A bulk donor with spin–orbit coupling along one axis, in a Zeeman field

In effective atomic units, H = ½p² + 0.2σ_yp_z − 0.05σ_z − 1/r, with Pauli matrices σ. Enclose E, the lowest level with L_z = m = 0 and even parity under z → −z combined with σ_z, in the 3D continuum.

Bounds, including intermediate ones, are rounded outwards (lower ones down, upper ones up), and each ε up to which W ≥ 0 is proved is rounded down. Gaps and percentages come from the printed numbers.

Without the attraction, H₀ has the lowest band ½p² − √((0.2p_z)² + 0.05²). At its minimum the spin lies along the field, and the energy is E₀ = −0.05.

Absorbing the coupling into a matrix gauge field costs at most 0.04/2, so the diamagnetic inequality gives E ≥ −0.5 − 0.02 − 0.05 = −0.57. Giving 0.415p² to the attraction puts its lowest level in this sector, n = 1, at −0.5/0.83. Then the band of H₀ − 0.415p² starts at −0.2²/0.34 − 0.17·0.05²/0.08 ≥ −0.1230. Together, E ≥ −0.7255. From above, the trial function e^(−λr) with nℓ, spin = 1s, ↑ has ⟨H⟩ = 0.5λ² − λ − 0.05, and λ = 1 gives E ≤ −0.55.

To prove E ≥ ε, show that H − ε has no negative eigenvalue. For a share t of the kinetic energy, write H − ε = [t(p² + λ²)/2 − 1/r] + W. The bracket is diagonal in the Sturmians, which are Coulomb functions with the common exponent λ and ⟨1/r⟩ = 1. Its entries are tλn − 1, with n = radial nodes + ℓ + 1, so only the first few are negative. If W ≥ 0, then W ≥ WP(PWP)⁻¹PW for any projector P (Aronszajn), and with P on a few Sturmians that leaves a finite matrix. For one function φ, with w = ⟨s, Wφ⟩ on each Sturmian s, the determinant changes sign, so that one negative eigenvalue is lifted, if ⟨φ, Wφ⟩ + Σw²/(tλn − 1) < 0. Sturmians left out of a table have w = 0.

Take t = 0.78, λ = 1.1 and ε = −0.5746. Then the band of H₀ − 0.39p² starts at −0.2²/0.44 − 0.22·0.05²/0.08 ≥ −0.09779. That is at least ε + tλ²/2 = −0.1027, so W ≥ 0. For the single Sturmian φ with nℓ, spin = 1s, ↑,
  Wφ = [0.242/r − 0.0304 + 0.2σ_yp_z − 0.05σ_z]φ.
The table has each operator's element between s and φ at λ = 1. By scaling, w is their sum with the weights −0.0304/1.1 ≈ −0.027636, 0.2 and −0.05/1.1 ≈ −0.045455, plus 0.242 for s = φ.
s (nℓ, spin) | overlap | σ_yp_z | σ_z | w | tλn − 1 | w²/(tλn − 1)
1s, ↑ | 1 | 0 | 1 | 0.1689 | −0.142 | −0.2009
2s, ↑ | −√2/2 | 0 | −√2/2 | 0.05168 | 0.716 | 0.003730
2p, ↓ | 0 | −√2/2 | 0 | −0.1414 | 0.716 | 0.02792
The last column and ⟨φ, Wφ⟩ = 0.1689 add up to −3.5e-4 < 0. That lifts the bracket's only negative entry, so E ≥ −0.5746.

A mixture φ = Σ c·s does better, at t = 0.85, λ = 1 and ε = −0.568. Then the band of H₀ − 0.425p² starts at −0.2²/0.3 − 0.15·0.05²/0.08 = −53/384. That covers ε + tλ²/2 = −0.143. With ⟨X⟩ for ⟨s, Xφ⟩ at λ = 1,
  w = ⟨s, Wφ⟩ = 0.15·n·c + 0.068⟨1⟩ + 0.2⟨σ_yp_z⟩ − 0.05⟨σ_z⟩.
s (nℓ, spin) | c | ⟨1⟩ | ⟨σ_yp_z⟩ | ⟨σ_z⟩ | w | tλn − 1 | w²/(tλn − 1)
1s, ↑ | 8 | 8.0000 | −0.70711 | 8.0000 | 1.2026 | −0.15 | −9.6416
2s, ↑ | 0 | −5.6569 | 0 | −5.6569 | −0.10182 | 0.7 | 0.0148
2p, ↓ | 1 | 2.0000 | −5.6569 | −2.0000 | −0.59538 | 0.7 | 0.50640
3s, ↑ | 0 | 0 | 0.40825 | 0 | 0.081650 | 1.55 | 0.00430
3p, ↓ | 0 | −1.0000 | 0 | 1.0000 | −0.11800 | 1.55 | 0.00898
3d, ↑ | 0 | 0 | 1.1547 | 0 | 0.23094 | 1.55 | 0.0344
Here Σ cw = 9.025 and the last column sums to −9.073. Their total is negative, so E ≥ −0.568.

Now P takes all Sturmians with n ≤ N. The upper bound is Rayleigh–Ritz's in the same shells, with its own λ, and both are checked in interval arithmetic.
N | functions | λ | t | lower | upper | gap/binding | seconds, given λ
1 | 1 | 1.1 | 0.78 | −0.5744 | −0.550 | 0.047 | 0.009
2 | 3 | 1.1 | 0.777 | −0.566941 | −0.56645 | 9.5e-4 | 0.01
3 | 6 | 1.1 | 0.777 | −0.5668613 | −0.5668517 | 1.9e-5 | 0.01
5 | 15 | 1.1 | 0.77 | −0.5668597045 | −0.5668597024 | 4.1e-9 | 0.009
The binding energy obeys 0.5168597024 ≤ E₀ − E ≤ 0.5168597045, and relative gaps use its lower end. The earlier lower bounds fall short of the best upper one by 0.61% (diamagnetic inequality), 31% (shared kinetic energy), 1.5% (one-function projection) and 0.22% (mixture).

Perturbation theory from −1/2 adds −0.05 at first order, and −0.02 (ℓ = 1) at second order. Its total, −0.57000, is below the best lower bound by 0.61% of the binding energy.

At N = 3 and λ = 1.1, a small t leaves more Sturmians with tλn < 1, and a large t makes W ≥ 0 fail sooner:
t | 1/(tλ) | W ≥ 0 is proved up to ε = | lower
0.08 | 11.4 | −0.0984 | none found
0.2 | 4.55 | −0.1710 | none found
0.4 | 2.27 | −0.2941 | −0.566888
0.777 | 1.17 | −0.5668 | −0.5668613
0.88 | 1.03 | −0.7029 | −0.703

The best Ritz function's moments (uncertified), with the first trial's in brackets, are ⟨1/r⟩ ≈ 1.00 (1.00), ⟨r⟩ ≈ 1.49 (1.50), ⟨σ_yp_z⟩ ≈ −0.170 (0) and ⟨σ_z⟩ ≈ 0.948 (1.00). The weights of ℓ = 0, 1 and 2 are 0.97332, 0.02616 and 5.2e-4.

Other levels, bounded the same way:
sector | level | lower | upper | level − E ≥ | ≤
m = 0, odd parity | 1 | −0.47474 | −0.47471 | 0.09211 | 0.09215
m = 1, even parity | 1 | −0.18516 | −0.18515 | 0.38169 | 0.38171
m = 1, odd parity | 1 | −0.13519 | −0.13518 | 0.43166 | 0.43168

Varying the Zeeman field:
Zeeman field | E₀ | binding at least | at most
0 | −0.02 | 0.49998 | 0.50001
0.025 | −0.02781 | 0.51546 | 0.51548
0.05 | −0.05 | 0.51685 | 0.51686
0.1 | −0.1 | 0.51461 | 0.51462
0.2 | −0.2 | 0.51160 | 0.51161
So the binding energy isn't monotonic in it.